# A lower bound that keeps the on-site repulsion, by freezing one spin at a time: one C–N π bond and one lone pair of the cation N=N[CH+]F with the three bonds at C each 32° out of plane

The cation CH₂FN₂⁺ (SMILES N=N[CH+]F, with its heavy atoms numbered from the left), with the three bonds at C each 32° out of plane. Bond lengths in Å: N2–C 1.25. We keep 4 electrons in 3 atom-centred combinations of RHF/6-31G orbitals, and freeze the other 26. They are 1 = sp(N1), 2 = p(N2), 3 = sp(C). Only the Coulomb integrals (pp|qq) are kept, and the mean field of the others is included in h.

H = Σ h_pq E_pq + ½ Σ (pq|rs) (E_pq E_rs − δ_qr E_ps), where E_pq = a†_p↑ a_q↑ + a†_p↓ a_q↓. It is defined by these rounded integrals, in units of 10 millihartree, with h_pq = h_qp and (pq|rs) = (qp|rs) = (rs|pq). Any others are zero.
h11 = −224, h22 = −203, h33 = −157, h12 = 16, h13 = 5, h23 = 18
(11|11) = 83, (11|22) = 35, (11|33) = 21, (22|22) = 75, (22|33) = 35, (33|33) = 65

Proved bounds are rounded outwards, gaps and percentages come from the printed bounds, and a number after “at most” is rounded up. Means, estimates and other approximate numbers below are rounded one at a time, so a list of them can miss its exact total in the last digit, and one that shows as zero may just be small.

The aim is to bound the lowest energy E of 4 electrons from below, by an argument whose matrices have only one row for each orbital. Write n1 = E_11, T12 = E_12 + E_21 and so on, and |A|² = A†A.

## A trial state

For an upper bound use a Gutzwiller state ψ. Start from the determinant with these molecular orbitals, given as unnormalized combinations of orbitals 1 to 3:
two electrons in each of (20, −3, −4) and (1, −18, 20)
Expand it in occupations of the original orbitals, and multiply each term by g_p for every doubly occupied p, with g = (0.65, 0.85, 0.5).
Summing exactly over its 9 determinants gives, for the occupations and the main hops,
⟨n1⟩ ≈ 1.84, ⟨n2⟩ ≈ 1.18, ⟨n3⟩ ≈ 0.98, ⟨T12⟩ ≈ −0.71, ⟨T13⟩ ≈ −0.75, ⟨T23⟩ ≈ −1.68
The one-electron part of H has the mean −851.19 and the repulsion 241.30, both rounded up, so E ≤ −609.89.

## Dropping the fluctuations

Measure the charges from round values near their means, δn = n − (1.8, 1.2, 1), and let W = ½ Σ (pp|qq) δn_p δn_q, summed over all p and q. Then
H − W = −376.36 − 53.1 n1 − 52.5 n2 − 44.7 n3 + 16 T12 + 5 T13 + 18 T23
Call the matrix of this one-electron operator F. Its eigenvalues, rounded down and checked exactly, are −72.77, −54.32 and −23.23. The Coulomb matrix (pp|qq) is positive definite, so dropping W and filling the lowest levels gives Onsager's bound, E ≥ −376.36 − 2·72.77 − 2·54.32 = −630.54.

That is about 20.65 below the upper bound, and ⟨W⟩ in ψ accounts for 15.42 of it, because hopping keeps the charges fluctuating:
⟨δn1²⟩ ≈ 0.14, ⟨δn2²⟩ ≈ 0.34, ⟨δn3²⟩ ≈ 0.31

## How much on-site repulsion can be kept

The next argument can handle on-site terms ½ u_p δn_p², so take as much of them out of W as leaves the rest a sum of squares. Then Σ u_p c_p² can't exceed Σ (pp|qq) c_p c_q for any charges c that add up to zero. The tightest limits from moving one charge between two orbitals, along with the tightest for each orbital, are
u1 + u2 ≤ 88, u2 + u3 ≤ 70
W is smallest on a pattern of charges near c = (−1, 3, −2), which gives the limit u1 + 9 u2 + 4 u3 ≤ 472.
Each unit of u_p gains about ½ ⟨δn_p²⟩, and the estimates here use unrounded values. Equal values can go up to about 33.6, for an estimated gain of 13.1. By this estimate, it is better to spend where the fluctuation is largest for its coefficient in these limits. Within the limits from every possible c, we maximize a weighted sum of the √(u_p + ū), where ū is the limit for equal values. We try weighting by the fluctuations, and then by how fast each u_p raises the next argument's bound, and keep the u with the higher bound. Tuning numerically gives
u = (61, 25, 43), with an estimated gain of 15.0.
The δn add up to zero, so eliminate δn3 from W′ = W − ½ Σ u_p δn_p² and complete the square in each of the others in turn. The weights are about 1.0 and 0.75, both positive, so W′ ≥ 0, and dropping it leaves a Hubbard model.

## Freezing one spin at a time

Let z_p = n_p − 1 and s_pσ = 2 a†_pσ a_pσ − 1, which is ±1. Then ½ u_p z_p² = Δ_p (1 + s_p↑ s_p↓), with Δ = u/4. Following Langer and Mattis, give half of this interaction to each spin. The up electrons then move in a potential ±Δ_p that the down electrons set:
K↑ = Σ M_pq (a†_p↑ a_q↑ − ½ δ_pq), with M_pq = f_pq + δ_pq Δ_p s_p↓,
and likewise for K↓. Off the diagonal, f = F. On it, f_pp = F_pp − u_p z̄_p − μ − v_p, where z̄ = z − δn is roughly the mean of z, and μ is a chemical potential, which is tuned, and usually puts zero between the filled and empty eigenvalues of f, or near a half-filled one. The terms v_p z_p are held back to cancel ones that the squares will produce, so v is adjusted to match those, both before and after the squares are rounded. Take
Δ = (15.25, 6.25, 10.75)
z̄ = (0.8, 0.2, 0)
μ = −43
v = (−13.1, −2, 0)
Then f has the diagonal (−45.8, −12.5, −1.7). The constant gains tr F + Σ Δ + ½ Σ u z̄² + μ Σ z, and becomes −376.36 − 150.3 + 32.25 + 20.02 − 43 = −517.39. So
H ≥ K↑ + K↓ − 517.39 − 13.1 z1 − 2 z2

For two vectors χ and φ, let C = Σ χ_p a_p↑ and B = Σ (Mφ)_p a_p↑. The s_p↓ commute with every a_q↑, so B†B + BB† is just |Mφ|², and the terms with six fermion operators cancel between these two squares:
|wC + B|² + |wC† − B†|² = w² |χ|² + |Mφ|² + w ([C†, B] + [B†, C])
If the χ and φ run over dual bases, the commutators add up to 4K↑. Since s² = 1, |Mφ|² = φ·Qφ + 2 Σ Δ_p φ_p (fφ)_p s_p↓, where Q = f² + Δ². So, dividing by 4w and adding the two spins,
K↑ + K↓ ≥ −Σ (w |χ|² + φ·Qφ/w)/2 − Σ r_p z_p, with r_p = Δ_p Σ φ_p (fφ)_p/w,
where the unlabelled sums run over the basis, and each member has its own w > 0. Call the first sum the cost. The lower triangle of Q, rounded, is
1: 2611
2: −843, 775
3: 51, −176, 467

## Choosing the basis

The simplest choice makes χ = φ each orbital in turn, with w = √Q_pp. The cost is then about 51.1 + 27.8 + 21.6 = 100.5, which would give about −617.9 if the terms in z still cancelled. That wastes the off-diagonal part of Q. Replacing the basis vector φ⁽ᵏ⁾ by φ⁽ᵏ⁾ − x φ⁽ʲ⁾, and χ⁽ʲ⁾ by χ⁽ʲ⁾ + x χ⁽ᵏ⁾, keeps the bases dual. To second order it is best at x = Q_jk/(w_j (w_j + w_k)), where it gains Q_jk²/(2 w_j w_k (w_j + w_k)). These are the pairs with a Q_jk that is not rounded to zero, or the twelve largest if there are more, worked out from the unrounded Q.

| j, k | x | estimated gain |
| --- | --- | --- |
| 1, 2 | −0.21 | 3.16 |
| 1, 3 | 0.01 | 0.02 |
| 2, 3 | −0.13 | 0.52 |

No basis can bring the cost below the trace of √Q, which is about 96.4. That is reached when Σ w χχᵀ = √Q, so take the χ from completing squares in √Q, which to first order gives the x above. We choose the basis before the last adjustment of v, and so with a Q slightly different from the one shown. The dual vectors φ form a triangular matrix. Round it to one decimal, move entries below its diagonal by 0.1 where that lowers the cost, and drop those that gain almost nothing. The χ are then the exact duals of the φ, and are shown rounded. Each w is near √(φ·Qφ/|χ|²), and each cost (w |χ|² + φ·Qφ/w)/2 is rounded up.

| φ | χ | φ·Qφ | w | cost |
| --- | --- | --- | --- | --- |
| (1, 0, 0) | (1, −0.2, 0.02) | 2611.2 | 50 | 52.13 |
| (0.2, 1, 0) | (0, 1, −0.1) | 543 | 23 | 23.42 |
| (0, 0.1, 1) | (0, 0, 1) | 440 | 21 | 20.98 |

They give r ≈ (−13.06, −2.03, 0.05). Since |z_p| ≤ 1, what is left of Σ (v_p − r_p) z_p is at least −0.12. Hence
E ≥ −517.39 − 52.13 − 23.42 − 20.98 − 0.12 = −614.04
which closes 80% of the gap between Onsager's bound and the upper bound.

## Where the slack is

The lower bound is at most 4.15 below the upper bound. Evaluating each nonnegative part in ψ shows where that slack lies.

| part | slack |
| --- | --- |
| W′, the repulsion that was dropped | 0.39 |
| the squares of the first row | 2.72 |
| the squares of the second row | 0.67 |
| the squares of the third row | 0.25 |
| rounding, and the leftover terms in z | 0.11 |
| rounding of the total and of the rows above | 0.01 |

## Result

So −614.04 ≤ E ≤ −609.89 is proved for this Hamiltonian. The window is 4.15 wide (about 42 millihartree). Diagonalizing in floating point gives E ≈ −609.90, which isn't part of the proof.

# The same method for 6 electrons in 5 orbitals of fluoroacetylene with its C1–H bond stretched to 1.20 Å

Fluoroacetylene (C₂HF, SMILES C#CF, with its heavy atoms numbered from the left), with its C1–H bond stretched from 1.05 to 1.20 Å. Bond lengths in Å: C1–C2 1.19. We keep 6 electrons in 5 atom-centred combinations of RHF/6-31G* orbitals, and freeze the other 16. They are 1 = p(F), 2 = sp(C1→H), 3 = s(H), 4 = p(C1), 5 = p(C2). Only the Coulomb integrals (pp|qq) and the larger exchange integrals (pq|pq) are kept, and the mean field of the others is included in h.

H = Σ h_pq E_pq + ½ Σ (pq|rs) (E_pq E_rs − δ_qr E_ps), where E_pq = a†_p↑ a_q↑ + a†_p↓ a_q↓. It is defined by these rounded integrals, in units of 10 millihartree, with h_pq = h_qp and (pq|rs) = (qp|rs) = (rs|pq). Any others are zero.
h11 = −251, h22 = −237, h33 = −174, h44 = −214, h55 = −204, h14 = 3, h15 = −14, h23 = −35, h45 = −19
(11|11) = 93, (11|22) = 19, (11|33) = 14, (11|44) = 21, (11|55) = 37, (22|22) = 81, (22|33) = 48, (22|44) = 61, (22|55) = 32, (33|33) = 81, (33|44) = 36, (33|55) = 21, (44|44) = 63, (44|55) = 36, (55|55) = 66
(24|24) = 8

The aim is to bound the lowest energy E of 6 electrons from below, by an argument whose matrices have only one row for each orbital.

## A trial state

For an upper bound use a Gutzwiller state ψ. Start from the determinant with these molecular orbitals, given as unnormalized combinations of orbitals 1 to 5:
two electrons in each of (10, 0, 0, −1, 1), (0, 5, 4, 0, 0) and (0, 0, 0, 10, 7)
Expand it in occupations of the original orbitals, and multiply each term by g_p for every doubly occupied p, with g = (0.7, 0.8, 0.8, 0.5, 0.9).
Summing exactly over its 36 determinants gives, for the occupations and the main hops,
⟨n1⟩ ≈ 1.95, ⟨n2⟩ ≈ 1.17, ⟨n3⟩ ≈ 0.83, ⟨n4⟩ ≈ 1.06, ⟨n5⟩ ≈ 0.99, ⟨T15⟩ ≈ 0.45, ⟨T23⟩ ≈ 1.92, ⟨T24⟩ ≈ 0.00, ⟨T45⟩ ≈ 1.80
The one-electron part of H has the mean −1449.281 and the repulsion 535.591, both rounded up, so E ≤ −913.69.

## Dropping the fluctuations

Measure the charges from round values near their means, δn = n − (1.9, 1.2, 0.8, 1.1, 1), and let W = ½ Σ (pp|qq) δn_p δn_q, summed over all p and q. Each exchange integral contributes ½ (pq|pq)(T_pq² − n_p − n_q) to H. Centre its square in the same way, and let
X = 4 T24²
Then
H − W − X = −755.09 − 26.7 n1 − 10.7 n2 − 4.9 n3 − 2.3 n4 − 5.9 n5 + 3 T14 − 14 T15 − 35 T23 − 19 T45
Its eigenvalues, rounded down and checked exactly, are −42.92, −35.2, −17.84, 18.12 and 27.31. The Coulomb matrix (pp|qq) is positive definite, so dropping W and X and filling the lowest levels gives Onsager's bound, E ≥ −755.09 − 2·42.92 − 2·35.2 − 2·17.84 = −947.01.

That is about 33.32 below the upper bound, and ⟨W⟩ in ψ accounts for 23.59 of it, because hopping keeps the charges fluctuating:
⟨δn1²⟩ ≈ 0.05, ⟨δn2²⟩ ≈ 0.38, ⟨δn3²⟩ ≈ 0.38, ⟨δn4²⟩ ≈ 0.31, ⟨δn5²⟩ ≈ 0.33

## How much on-site repulsion can be kept

The next argument can handle on-site terms ½ u_p δn_p², so take as much of them out of W as leaves the rest a sum of squares. Then Σ u_p c_p² can't exceed Σ (pp|qq) c_p c_q for any charges c that add up to zero. The tightest limits from moving one charge between two orbitals, along with the tightest for each orbital, are
u1 + u5 ≤ 85, u2 + u3 ≤ 66, u2 + u4 ≤ 22, u3 + u4 ≤ 72, u4 + u5 ≤ 57
W is smallest on a pattern of charges near c = (0, −3, 0, 4, −1), which gives the limit 9 u2 + 16 u4 + u5 ≤ 243.
Equal values can go up to about 9.1, for an estimated gain of 6.7. Tuning numerically gives
u = (55, 4, 53, 7, 22), with an estimated gain of 17.1.
With these values, the rest of W is smallest on a pattern of charges near c = (−2, −1, 2, −1, 2), which gives the limit 4 u1 + u2 + 4 u3 + u4 + 4 u5 ≤ 538.
The δn add up to zero, so eliminate δn5 from W′ = W − ½ Σ u_p δn_p² and complete the square in each of the others in turn. The weights are about 4.0, 26, 0.51 and 0.85, all positive, so W′ ≥ 0, and dropping it leaves a Hubbard model.

## Freezing one spin at a time

Take
Δ = (13.75, 1, 13.25, 1.75, 5.5)
z̄ = (0.9, 0.2, −0.2, 0.1, 0)
μ = −1
v = (−13.1, −0.2, 2.7, 0, 0)
Then f has the diagonal (−62.1, −10.3, 4, −2, −4.9). The constant gains tr F + Σ Δ + ½ Σ u z̄² + μ Σ z, and becomes −755.09 − 50.5 + 35.25 + 23.45 − 1 = −747.89. So
H ≥ K↑ + K↓ − 747.89 − 13.1 z1 − 0.2 z2 + 2.7 z3

The lower triangle of Q, rounded, is
1: 4250
2: 0, 1332
3: 0, 221, 1417
4: 74, 0, 0, 377
5: 881, 0, 0, 89, 611

## Choosing the basis

The simplest choice makes χ = φ each orbital in turn, with w = √Q_pp. The cost is then about 65.2 + 36.5 + 37.6 + 19.4 + 24.7 = 183.4, which would give about −931.3 if the terms in z still cancelled. That wastes the off-diagonal part of Q. These are the pairs with a Q_jk that is not rounded to zero, or the twelve largest if there are more, worked out from the unrounded Q.

| j, k | x | estimated gain |
| --- | --- | --- |
| 1, 4 | 0.01 | 0.03 |
| 1, 5 | 0.15 | 2.68 |
| 2, 3 | 0.08 | 0.24 |
| 4, 5 | 0.10 | 0.19 |

No basis can bring the cost below the trace of √Q, which is about 180.1. That is reached when Σ w χχᵀ = √Q, so take the χ from completing squares in √Q, which to first order gives the x above.

| φ | χ | φ·Qφ | w | cost |
| --- | --- | --- | --- | --- |
| (1, 0, 0, 0, 0) | (1, 0, 0, 0, 0.2) | 4250 | 64 | 66.49 |
| (0, 1, 0, 0, 0) | (0, 1, 0.1, 0, 0) | 1332.1 | 36 | 36.69 |
| (0, −0.1, 1, 0, 0) | (0, 0, 1, 0, 0) | 1386 | 37 | 37.23 |
| (0, 0, 0, 1, 0) | (0, 0, 0, 1, 0.1) | 377 | 19 | 19.52 |
| (−0.2, 0, 0, −0.1, 1) | (0, 0, 0, 0, 1) | 418 | 20 | 20.45 |

They give r ≈ (−13.08, −0.19, 2.69, −0.01, −0.06). Since |z_p| ≤ 1, what is left of Σ (v_p − r_p) z_p is at least −0.11. Hence
E ≥ −747.89 − 66.49 − 36.69 − 37.23 − 19.52 − 20.45 − 0.11 = −928.38
which closes 56% of the gap between Onsager's bound and the upper bound.

## Where the slack is

The lower bound is at most 14.69 below the upper bound.

| part | slack |
| --- | --- |
| W′, the repulsion that was dropped | 6.52 |
| X, the exchange squares | 3.96 |
| the squares of the first row | 1.82 |
| the squares of the second row | 0.64 |
| the squares of the third row | 0.48 |
| the squares of the fourth row | 0.90 |
| the squares of the fifth row | 0.25 |
| rounding, and the leftover terms in z | 0.11 |
| rounding of the total and of the rows above | 0.01 |

## Result

So −928.38 ≤ E ≤ −913.69 is proved for this Hamiltonian. The window is 14.69 wide (about 147 millihartree). Diagonalizing in floating point gives E ≈ −914.06, which isn't part of the proof.

# The same method for H₆⁻ on a triangular lattice with spacing 1.50 Å

H₆⁻, on the sites (0,1), (1,0), (1,1), (1,2), (1,3), (2,1) of a triangular lattice (axes at 60°) with spacing 1.50 Å. We keep all 7 electrons, in 6 atom-centred combinations of ROHF/cc-pVDZ orbitals of the doublet. They are 1 = s(H1), 2 = s(H2), 3 = s(H3), 4 = s(H4), 5 = s(H5), 6 = s(H6). Only the Coulomb integrals (pp|qq) are kept, and the mean field of the others is included in h.

H = Σ h_pq E_pq + ½ Σ (pq|rs) (E_pq E_rs − δ_qr E_ps), where E_pq = a†_p↑ a_q↑ + a†_p↓ a_q↓. It is defined by these rounded integrals, in units of 10 millihartree, with h_pq = h_qp and (pq|rs) = (qp|rs) = (rs|pq). Any others are zero.
h11 = −164, h22 = −160, h33 = −200, h44 = −186, h55 = −144, h66 = −173, h12 = −8, h13 = −11, h14 = −1, h16 = 4, h23 = −10, h24 = 3, h25 = −1, h26 = −1, h34 = −12, h35 = 3, h36 = −11, h45 = −13, h46 = −10, h56 = 1
(11|11) = 60, (11|22) = 30, (11|33) = 33, (11|44) = 20, (11|55) = 13, (11|66) = 18, (22|22) = 59, (22|33) = 32, (22|44) = 17, (22|55) = 12, (22|66) = 20, (33|33) = 75, (33|44) = 34, (33|55) = 18, (33|66) = 33, (44|44) = 73, (44|55) = 33, (44|66) = 32, (55|55) = 61, (55|66) = 20, (66|66) = 65

The aim is to bound the lowest energy E of 7 electrons from below, by an argument whose matrices have only one row for each orbital.

## A trial state

For an upper bound use a Gutzwiller state ψ. Start from the determinant with these molecular orbitals, given as unnormalized combinations of orbitals 1 to 6:
two electrons in each of (50, 41, 25, 3, 1, −5), (−8, −1, 23, 21, −3, 50) and (1, −2, −1, 12, 25, −3)
one up electron in (−37, 50, −7, −7, 8, 1)
Expand it in occupations of the original orbitals, and multiply each term by g_p for every doubly occupied p, with g = (0.5, 0.5, 0.75, 0.75, 0.45, 0.5).
Summing exactly over its 300 determinants gives, for the occupations and the main hops,
⟨n1⟩ ≈ 1.33, ⟨n2⟩ ≈ 1.23, ⟨n3⟩ ≈ 0.90, ⟨n4⟩ ≈ 0.98, ⟨n5⟩ ≈ 1.31, ⟨n6⟩ ≈ 1.26, ⟨T12⟩ ≈ 0.59, ⟨T13⟩ ≈ 1.04, ⟨T23⟩ ≈ 0.71, ⟨T34⟩ ≈ 0.62, ⟨T36⟩ ≈ 1.15, ⟨T45⟩ ≈ 1.51, ⟨T46⟩ ≈ 0.79
The one-electron part of H has the mean −1258.616 and the repulsion 549.845, both rounded up, so E ≤ −708.77.

## Dropping the fluctuations

Measure the charges from round values near their means, δn = n − (1.3, 1.2, 0.9, 1, 1.3, 1.3), and let W = ½ Σ (pp|qq) δn_p δn_q, summed over all p and q. Then
H − W = −743.775 + 10 n1 + 7.7 n2 + 11.6 n3 + 12 n4 + 11.3 n5 + 14.1 n6 − 8 T12 − 11 T13 − T14 + 4 T16 − 10 T23 + 3 T24 − T25 − T26 − 12 T34 + 3 T35 − 11 T36 − 13 T45 − 10 T46 + T56
Its eigenvalues, rounded down and checked exactly, are −14.84, −3.38, 7.27, 15.22, 28.54 and 33.87. The Coulomb matrix (pp|qq) is positive definite, so dropping W and filling the lowest levels gives Onsager's bound, E ≥ −743.775 − 2·14.84 − 2·3.38 + 2·7.27 + 15.22 = −750.455.

That is about 41.69 below the upper bound, and ⟨W⟩ in ψ accounts for 34.10 of it, because hopping keeps the charges fluctuating:
⟨δn1²⟩ ≈ 0.29, ⟨δn2²⟩ ≈ 0.21, ⟨δn3²⟩ ≈ 0.39, ⟨δn4²⟩ ≈ 0.35, ⟨δn5²⟩ ≈ 0.29, ⟨δn6²⟩ ≈ 0.32

## How much on-site repulsion can be kept

The next argument can handle on-site terms ½ u_p δn_p², so take as much of them out of W as leaves the rest a sum of squares. Then Σ u_p c_p² can't exceed Σ (pp|qq) c_p c_q for any charges c that add up to zero. The tightest limits from moving one charge between two orbitals, along with the tightest for each orbital, are
u1 + u2 ≤ 59, u1 + u3 ≤ 69, u2 + u3 ≤ 70, u3 + u6 ≤ 74, u4 + u5 ≤ 68
W is smallest on a pattern of charges near c = (−1, 2, −1, 2, −1, −1), which gives the limit u1 + 4 u2 + u3 + 4 u4 + u5 + u6 ≤ 343.
Equal values can go up to about 28.2, for an estimated gain of 26.0. Tuning numerically gives
u = (28, 25, 28, 29, 28, 36), with an estimated gain of 27.0.
With these values, the rest of W is smallest on a pattern of charges near c = (−2, 3, 0, 3, −1, −3), which gives the limit 4 u1 + 9 u2 + 9 u4 + u5 + 9 u6 ≤ 962.
The δn add up to zero, so eliminate δn6 from W′ = W − ½ Σ u_p δn_p² and complete the square in each of the others in turn. The weights are about 13, 2.7, 2.4, 1.2 and 0.99, all positive, so W′ ≥ 0, and dropping it leaves a Hubbard model.

## Freezing one spin at a time

Take
Δ = (7, 6.25, 7, 7.25, 7, 9)
z̄ = (0.3, 0.2, −0.1, 0, 0.3, 0.3)
μ = 14
v = (−2.8, −2.8, 1.2, 0.1, −3.4, −2.2)
Then f has the diagonal (−9.6, −8.5, −0.8, −2.1, −7.7, −8.5). The constant gains tr F + Σ Δ + ½ Σ u z̄² + μ Σ z, and becomes −743.775 + 66.7 + 43.5 + 4.78 + 14 = −614.795. So
H ≥ K↑ + K↓ − 614.795 − 2.8 z1 − 2.8 z2 + 1.2 z3 + 0.1 z4 − 3.4 z5 − 2.2 z6

The lower triangle of Q, rounded, is
1: 343
2: 248, 286
3: 162, 153, 545
4: 80, 119, 87, 480
5: −8, −54, 130, 78, 288
6: 67, 64, 191, 218, 82, 392

## Choosing the basis

The simplest choice makes χ = φ each orbital in turn, with w = √Q_pp. The cost is then about 18.5 + 16.9 + 23.3 + 21.9 + 17.0 + 19.8 = 117.4, which would give about −732.2 if the terms in z still cancelled. That wastes the off-diagonal part of Q. These are the pairs with a Q_jk that is not rounded to zero, or the twelve largest if there are more, worked out from the unrounded Q.

| j, k | x | estimated gain |
| --- | --- | --- |
| 1, 2 | 0.38 | 2.76 |
| 1, 3 | 0.21 | 0.73 |
| 1, 4 | 0.11 | 0.19 |
| 1, 6 | 0.09 | 0.16 |
| 2, 3 | 0.22 | 0.74 |
| 2, 4 | 0.18 | 0.49 |
| 3, 4 | 0.08 | 0.16 |
| 3, 5 | 0.14 | 0.52 |
| 3, 6 | 0.19 | 0.92 |
| 4, 5 | 0.09 | 0.21 |
| 4, 6 | 0.24 | 1.31 |
| 5, 6 | 0.13 | 0.27 |

No basis can bring the cost below the trace of √Q, which is about 108.5. That is reached when Σ w χχᵀ = √Q, so take the χ from completing squares in √Q, which to first order gives the x above.

| φ | χ | φ·Qφ | w | cost |
| --- | --- | --- | --- | --- |
| (1, 0, 0, 0, 0, 0) | (1, 0.5, 0.2, 0.1, 0, 0.06) | 343.2 | 16 | 21.16 |
| (−0.5, 1, 0, 0, 0, 0) | (0, 1, 0.2, 0.2, −0.24, 0.08) | 124.3 | 10 | 11.94 |
| (−0.1, −0.2, 1, 0, 0, 0) | (0, 0, 1, 0, 0.2, 0.2) | 475.8 | 21 | 22.67 |
| (0, −0.2, 0, 1, 0, 0) | (0, 0, 0, 1, 0.1, 0.2) | 444 | 21 | 21.6 |
| (−0.1, 0.3, −0.2, −0.1, 1, 0) | (0, 0, 0, 0, 1, 0) | 217 | 15 | 14.74 |
| (0, 0, −0.2, −0.2, 0, 1) | (0, 0, 0, 0, 0, 1) | 276.5 | 17 | 16.64 |

They give r ≈ (−2.839, −2.777, 1.232, 0.134, −3.407, −2.276). Since |z_p| ≤ 1, what is left of Σ (v_p − r_p) z_p is at least −0.22. Hence
E ≥ −614.795 − 21.16 − 11.94 − 22.67 − 21.6 − 14.74 − 16.64 − 0.22 = −723.765
which closes 64% of the gap between Onsager's bound and the upper bound.

## Where the slack is

The lower bound is at most 15.00 below the upper bound.

| part | slack |
| --- | --- |
| W′, the repulsion that was dropped | 7.12 |
| the squares of the first row | 1.05 |
| the squares of the second row | 2.14 |
| the squares of the third row | 0.99 |
| the squares of the fourth row | 1.04 |
| the squares of the fifth row | 0.96 |
| the squares of the sixth row | 1.41 |
| rounding, and the leftover terms in z | 0.29 |

## Result

So, rounding outwards, −723.77 ≤ E ≤ −708.77 is proved for this Hamiltonian. The window is 15.00 wide (about 150 millihartree). Diagonalizing in floating point gives E ≈ −709.17, which isn't part of the proof.